Two-electron density-matrix bounds for HBPH⁺, (7e, 8o)

The model geometry is planar Cs, with these bond lengths in Å: B–P 1.82; B–H1 1.19; P–H2 1.44. Angles: P–B–H1 180°, H2–P–B 82°. H is the Coulomb Hamiltonian of 7 electrons in the 8 natural orbitals of a ²A″ CASSCF/def2-SVP solution, with 7 inner orbitals (6 a′, 1 a″) kept full. This finite model is defined by its integrals in double precision, and its lower bounds say nothing about the continuum.

Orbitals (Cs labels; main atomic weights):
1 (a′): σ(B–P, P–H2); P 3s 51%, B 2p 15%
2 (a′): σ(P–H2); P 3p 47%, H2 1s 33%
3 (a′): on P; P 3p 54%, P 3s 28%
4 (a″): π(B–P); P 3p 74%, B 2p 25%
5 (a′): σ*(B–P, P–H2); P 3p 32%, H2 1s 31%, B 2p 22%
6 (a″): π*(B–P); B 2p 51%, P 3p 23%, non-valence 26%
7 (a′): in-plane π*(B–P); B 2p 42%, P 3p 24%, non-valence 29%
8 (a′): σ*(B–P, P–H2); P 3p 29%, H2 1s 14%, P 3s 14%, non-valence 20%

The determinant Φ with occupations |22210000⟩ and unpaired spins up lies at −366.0942 hartree. E is H's lowest doublet eigenvalue, in millihartree (mEh) from there, and −E will be called the correlation energy. How closely does each positivity condition bound E, and what does it forbid?

Energy bounds are rounded outwards (lower ones down, upper ones up). The gaps and percentages that follow come from the printed numbers, and are rounded down where marked ≥.

⟨H⟩ is linear in the one- and two-electron density matrices (the moments), so its minimum under conditions that every state obeys is a lower bound, here certified in interval arithmetic. The minimizing moments are called the optimum. With annihilators a, occupations n = a†a and their total N, ⟨B†B⟩ ≥ 0 for any linear combination B of monomials aa (D), a†a† (Q) or a†a (G). For aaa (T1) or a†aa (T2), the three-electron terms cancel in ⟨B†B + BB†⟩ ≥ 0. With S_z = S = 1/2, the sum rules are ⟨X(N↑ − 4)⟩ = ⟨X(N↓ − 3)⟩ = ⟨XS₊⟩ = 0 for X = 1 or a†a. They fix 6 ↑↑, 12 ↑↓ and 3 ↓↓ electron pairs, and 6, 20 and 10 hole pairs. The 1,596 distinct moments fill blocks of these sizes.
operators | A′ | A″
D, Q, ΔS_z = 0 | 40 | 24
D, Q, ΔS_z = ±1 | 16 | 12
G, ΔS_z = 0 | 80 | 48
G, ΔS_z = ±1 | 40 | 24
T1, ΔS_z = ±1/2 | 120 | 104
T1, ΔS_z = ±3/2 | 26 | 30
T2, ΔS_z = ±1/2 | 408 | 328
T2, ΔS_z = ±3/2 | 120 | 104

H couples Φ by V = 85 mEh to a function with occupations |20212000⟩ that lies Δ = 955 above it, so those two alone reach about Δ/2 − √(V² + Δ²/4) = −7.5. Full CI (1,148 ²A″ functions) gives a state Ψ with the leading weights |22210000⟩ 0.938, |20212000⟩ 0.0060, |21111010⟩ 0.0060, |22010200⟩ 0.0043, |22101100⟩ 0.0042, |22012000⟩ 0.0040 and occupations 1.986, 1.959, 1.943, 0.994, 0.042, 0.029, 0.025, 0.021. Ψ proves E ≤ −74.616 and is numerically exact, so a lower bound's gap to that is its own slack. Among cheaper upper bounds, CISD (146 functions) gives −71.1, CISDT (484 functions) gives −72.74 and CISDTQ (900 functions) gives −74.573, with excitations counted by orbital occupations.

In the ladder, Pauli caps each spin orbital at one electron. An eigenvalue is the least value of a condition's mean square over B with coefficients of norm 1, and the last column has those below −10⁻⁵ of the next two conditions, at each optimum.
conditions | E ≥ | gap | gap over −E | seconds | eigenvalues
D | −2528 | 2453.384 | 3288% | 1.2 | Q −2.4, G −8.5
D+Pauli | −1690 | 1615.384 | 2165% | 1.3 | Q −1.0, G −3.5
DQ | −409 | 334.384 | 448% | 1.1 | G −0.93, T1 −0.27
DG | −100.9 | 26.284 | 35% | 1.6 | Q −0.029, T1 −0.028
DQG | −94.11 | 19.494 | 26% | 1.8 | T1 −0.014, T2 −0.018
DQG+T1 | −81.74 | 7.124 | 9.5% | 3.2 | T2 −0.0046
DQG+T2 | −75.107 | 0.491 | 0.66% | 23 | T1 −0.00002
DQG+T1+T2 | −75.107 | 0.491 | 0.66% | 25 | –

D alone lets orbital 1 [σ(B–P, P–H2)] hold 3.21 electrons, and Pauli closes 34% of the D gap.

The D+Pauli optimum violates Q, for example on orbitals 1 [σ(B–P, P–H2)] and 2 [σ(P–H2)]. Take B₁ = a†₂↑a†₂↓ and B₂ = a†₁↑a†₁↓.
rounded mean of | Ψ | D+Pauli
B₁†B₁ = (1−n₂↑)(1−n₂↓) = 1 − n₂↑ − n₂↓ + n₂↑n₂↓ | 0.012 | 0.790
B₂†B₂ = (1−n₁↑)(1−n₁↓) = 1 − n₁↑ − n₁↓ + n₁↑n₁↓ | 0.002 | 0.558
B₁†B₂ = a₂↓a₂↑a†₁↑a†₁↓ = a†₁↑a†₁↓a₂↓a₂↑ | 0.003 | −1.475
In the last column the cross term's size exceeds the Cauchy–Schwarz limit √(0.790×0.558) = 0.664. For B = B₁ + B₂, ⟨B†B⟩ = 0.790 + 0.558 − 2×1.475 = −1.602, against 0.020 in Ψ. In all, Q closes 79% of the D+Pauli gap. Imposing this 2×2 block alone gives E ≥ −1640, or 3.9% of the gain from Q. All of Q on these 2 orbitals gives E ≥ −1508, or 14% of that gain.

The DQ optimum violates G, for example on orbitals 5 [σ*(B–P, P–H2)] and 7 [in-plane π*(B–P)]. Take B₁ = a†₇↓a₅↓ and B₂ = a†₅↑a₇↑.
rounded mean of | Ψ | DQ
B₁†B₁ = n₅↓(1−n₇↓) = n₅↓ − n₅↓n₇↓ | 0.020 | −0.022
B₂†B₂ = (1−n₅↑)n₇↑ = n₇↑ − n₅↑n₇↑ | 0.010 | −0.034
B₁†B₂ = a†₅↓a₇↓a†₅↑a₇↑ = a†₅↑a†₅↓a₇↓a₇↑ | 0.007 | 0.110
The last column's −0.034 for B₂ is already impossible, and the cross term makes it worse. For B = B₁ − B₂, ⟨B†B⟩ = −0.022 − 0.034 − 2×0.110 = −0.276, against 0.016 in Ψ. In all, G closes 94% of the DQ gap. Imposing this 2×2 block alone gives E ≥ −405, or 1.3% of the gain from G. All of G on these 2 orbitals gives E ≥ −397, or 3.8% of that gain.

The DG optimum violates Q, for example on orbitals 2 [σ(P–H2)], 3 [on P] and 5 [σ*(B–P, P–H2)]. Take B₁ = a†₅↑a†₅↓, B₂ = a†₃↑a†₃↓ and B₃ = a†₂↑a†₂↓.
rounded mean of | Ψ | DG
B₁†B₁ = (1−n₅↑)(1−n₅↓) = 1 − n₅↑ − n₅↓ + n₅↑n₅↓ | 0.9692 | 0.9642
B₂†B₂ = (1−n₃↑)(1−n₃↓) = 1 − n₃↑ − n₃↓ + n₃↑n₃↓ | 0.0175 | 0.0177
B₃†B₃ = (1−n₂↑)(1−n₂↓) = 1 − n₂↑ − n₂↓ + n₂↑n₂↓ | 0.0123 | 0.0157
B₁†B₂ = a₅↓a₅↑a†₃↑a†₃↓ = a†₃↑a†₃↓a₅↓a₅↑ | −0.0631 | −0.0830
B₁†B₃ = a₅↓a₅↑a†₂↑a†₂↓ = a†₂↑a†₂↓a₅↓a₅↑ | −0.0778 | −0.1017
B₂†B₃ = a₃↓a₃↑a†₂↑a†₂↓ = a†₂↑a†₂↓a₃↓a₃↑ | 0.0060 | −0.0037
For B = B₁ + 4B₂ + 5B₃, the last column gives ⟨B†B⟩ = 0.9642 + 16×0.0177 + 25×0.0157 − 8×0.0830 − 10×0.1017 − 40×0.0037 = −0.1891, against 0.5139 in Ψ. In all, Q closes 26% of the DG gap. Imposing this 3×3 block alone gains next to nothing. All of Q on these 3 orbitals gains next to nothing.

The DQG optimum violates T1, for example on orbitals 1 [σ(B–P, P–H2)], 3 [on P], 4 [π(B–P)], 6 [π*(B–P)] and 8 [σ*(B–P, P–H2)]. Take B₁ = a₄↑a₃↑a₁↓ and B₂ = a₈↑a₆↑a₁↓ (braces are anticommutators).
rounded mean of | Ψ | DQG
{B₁†, B₁} = n₁↓n₃↑n₄↑ + (1−n₁↓)(1−n₃↑)(1−n₄↑) = 1 − n₁↓ − n₃↑ − n₄↑ + n₁↓n₃↑ + n₁↓n₄↑ + n₃↑n₄↑ | 0.9569 | 0.9598
{B₂†, B₂} = n₁↓n₆↑n₈↑ + (1−n₁↓)(1−n₆↑)(1−n₈↑) | 0.0048 | −0.0008
{B₁†, B₂} = [n₁↓ + (1−n₁↓)]a†₃↑a†₄↑a₈↑a₆↑ = a†₃↑a†₄↑a₈↑a₆↑ | 0.0379 | 0.0456
The last column's −0.0008 for B₂ is already impossible, and the cross term makes it worse. For B = B₁ − 13B₂, ⟨B†B + BB†⟩ = 0.9598 − 169×0.0008 − 26×0.0456 = −0.3610, against 0.7827 in Ψ. In all, T1 closes 63% of the DQG gap. Imposing this 2×2 block alone gives E ≥ −94.06, or 0.4% of the gain from T1. All of T1 on these 5 orbitals gives E ≥ −93.15, or 7.8% of that gain.

The DQG optimum violates T2, for example on orbitals 1 [σ(B–P, P–H2)], 3 [on P], 4 [π(B–P)] and 6 [π*(B–P)]. Take B₁ = a†₄↓a₄↑a₃↑ and B₂ = a†₁↓a₆↑a₄↑.
rounded mean of | Ψ | DQG
{B₁†, B₁} = n₃↑n₄↑(1−n₄↓) + (1−n₃↑)(1−n₄↑)n₄↓ = n₄↓ + n₃↑n₄↑ − n₃↑n₄↓ − n₄↑n₄↓ | 0.9588 | 0.9505
{B₂†, B₂} = (1−n₁↓)n₄↑n₆↑ + n₁↓(1−n₄↑)(1−n₆↑) | 0.0047 | 0.0011
{B₁†, B₂} = [n₄↑ + (1−n₄↑)]a†₁↓a†₃↑a₆↑a₄↓ = a†₁↓a†₃↑a₆↑a₄↓ | 0.0479 | 0.0603
In the last column the cross term's size exceeds the Cauchy–Schwarz limit √(0.9505×0.0011) = 0.0323. For B = B₁ − 11B₂, ⟨B†B + BB†⟩ = 0.9505 + 121×0.0011 − 22×0.0603 = −0.2430, against 0.4737 in Ψ. In all, T2 closes 97% of the DQG gap. Imposing this 2×2 block alone gives E ≥ −94.05, or 0.3% of the gain from T2. All of T2 on these 4 orbitals gives E ≥ −93.76, or 1.8% of that gain.

T2 closes 93% of the DQG+T1 gap. Its eigenvalue −0.0046 at that optimum belongs to B = 0.35 a†₁↓a₃↓a₃↑ + 0.22 a†₃↑a₆↑a₄↑ + 0.20 a†₈↑a₆↑a₄↑ − 0.19 n₅↓a₅↑ − 0.17 n₄↓a₃↑ + …

The optima's moments, here and above, are uncertified. In this selection, n with no arrow counts both spins, and S is an orbital's spin.
rounded mean of | Ψ | DQG+T1+T2 | DQG+T1 | DQG | DQ
n₁ | 1.986 | 1.986 | 1.982 | 1.973 | 1.753
n₂ | 1.959 | 1.958 | 1.950 | 1.949 | 1.561
n₃ | 1.943 | 1.941 | 1.930 | 1.918 | 1.453
n₄ | 0.994 | 0.994 | 1.003 | 1.002 | 1.225
n₅ | 0.042 | 0.043 | 0.050 | 0.055 | 0.296
n₆ | 0.029 | 0.029 | 0.032 | 0.036 | 0.276
n₇ | 0.025 | 0.026 | 0.029 | 0.037 | 0.271
n₈ | 0.021 | 0.022 | 0.025 | 0.029 | 0.164
a†₅↑a†₅↓a₂↓a₂↑ | −0.078 | −0.078 | −0.084 | −0.091 | −0.262
a†₆↑a†₆↓a₃↓a₃↑ | −0.065 | −0.065 | −0.069 | −0.071 | −0.155
a†₅↑a†₅↓a₃↓a₃↑ | −0.063 | −0.063 | −0.068 | −0.075 | −0.181
S₃·S₅ | −0.006 | −0.005 | −0.005 | −0.005 | 0.005
S₂·S₇ | −0.005 | −0.005 | −0.006 | −0.006 | 0.006

So −75.107 ≤ E ≤ −74.616. CISD provably holds at least 71.1/94.11 ≥ 75.5% of the correlation energy by DQG, and 71.1/75.107 ≥ 94.6% by DQG+T1+T2.